Exactly solvable pieces for the spin-1/2 Heisenberg model on the doubly decorated body-centred cubic lattice, J = (1, 1)

Spins 1/2 sit on the infinite body-centred cubic lattice with two extra sites in a row on every bond. Its 3D cell has nine sites (A, B1 to B8), and B4(−1,−1,−1) is B4 shifted by (−1,−1,−1) cells. Each cell's twelve bonds form two symmetry classes:
class 1, J₁ = 1: A–B1, A–B2, A–B3, A–B4, A–B5, A–B6, A–B7, A–B8 (making eight-arm stars)
class 2, J₂ = 1: B1–B4(−1,−1,−1), B2–B3(1,0,0), B5–B8(0,1,0), B6–B7(0,0,−1) (making dimers)
H = Σ J Sᵢ·Sⱼ counts each bond once, with ħ = 1. Bound the ground-state energy per site, e.

Decimal bounds are rounded outwards (lower ones down, upper ones up). Gaps and percentages come from the printed numbers.

Let cₖ be the mean of ⟨S·S⟩ over class k. The classes have 8/9 and 4/9 bonds per site, so e = (8/9)c₁ + (4/9)c₂. An operator inequality on a small piece, averaged over its symmetry copies, constrains c₁ and c₂ in any state. Minimizing e under such constraints gives a lower bound. A piece's sites are numbered as listed, and a sum of spins shares its letter with its quantum number.

Single bonds allow −3/4 ≤ c₁, c₂ ≤ 1/4, so e ≥ −1, with the optimum c = (−3/4, −3/4).

Stars.
(a) On the two-arm star {B1, A, B4(−1,−1,−1)}, K = S₂+S₃ and T = S₁+K give S₁·K = (1/2)T(T+1) − (1/2)K(K+1) − 3/8, with minimum −1 at (K, T) = (1, 1/2) (next 0 at (0, 1/2), then 1/2 at (1, 3/2)). Its bonds 1–2 (class 1) and 1–3 (class 2) give c₁ + c₂ ≥ −1, which the last optimum's −3/2 violates.
(b) On the eight-arm star {A, B1, B2, B3, B4, B5, B6, B7, B8}, K = S₂+…+S₉ and T = S₁+K give S₁·K = (1/2)T(T+1) − (1/2)K(K+1) − 3/8, with minimum −5/2 at (K, T) = (4, 7/2) (next −2 at (3, 5/2), then −3/2 at (2, 3/2)). Its eight bonds of class 1 give 8c₁ ≥ −5/2, which the last optimum's −6 violates.
By (a) and (b), e = (4/9)(c₁ + c₂) + (1/18)(8c₁) ≥ −4/9 − 5/36 = −7/12, now at c = (−5/16, −11/16).

Trial states give upper bounds.
Put B1, B2, B3, B4, B5, B6, B7 and B8 down and A up, reversing with each step along the first, second or third axis. Then 8 of 8 and 4 of 4 bonds are antiparallel, so c = (−1/4, −1/4) and e ≤ −1/3 < −0.3333.
On each antiparallel bond, with i up and j down, now apply exp(−2iθ SˣᵢSʸⱼ), and write s = sin θ, u = cos θ. These gates commute, and a partner of spin S shortens a site's mean spin by u^(2S). Summing 2S over a site's partners gives m = 8 (A) and 2 (B1, B2, B3, B4, B5, B6, B7, B8). With g = uᵐ⁻¹, a gated bond's ⟨S·S⟩ is multiplied by gᵢgⱼ + s(gᵢ + gⱼ):
  c₁ = −(1/4)u⁸ − (1/4)su − (1/4)su⁷
  c₂ = −(1/4)u² − (1/2)su
At s = 0.28, c ≈ (−0.30015, −0.36480) and e ≤ −0.4289.
Or isolate the two-arm star {B1, A, B4(−1,−1,−1)} and the bonds {B2, B3(1,0,0)}, {B5, B8(0,1,0)} and {B6, B7(0,0,−1)}, repeated in every cell. Rotation-averaged ground states make all other bonds vanish. On {B1, A, B4(−1,−1,−1)}, the levels are those of (a). So e ≤ (−1 − 3 × 3/4)/9 = −13/36 < −0.3611.

Each row keeps the pieces above it, except in the last column. Gaps run from the exact fractions above to the −0.4289 of the gated state, relative to its magnitude.
pieces added | inequalities kept for these pieces (the strongest for each left side) | e ≥ | gap | e ≥ from these and single bonds
single bonds | 4 | −1.0000 | 133% | −1.0000
stars | 2 | −0.5834 | 36% | −0.5834

So −0.5834 ≤ e ≤ −0.4289. The gated state leaves slack 0.3351 in (a) and 0.0988 in (b). Multiplied by 4/9 and 1/18, that is 96% and 4% of the gap of 0.1545. With e ≤ −0.4289, the inequalities above force −0.313 ≤ c₁ ≤ −0.107; c₂ ≤ −0.340. Separable pairs have c₂ ≥ −1/4, so there are entangled bonds in class 2.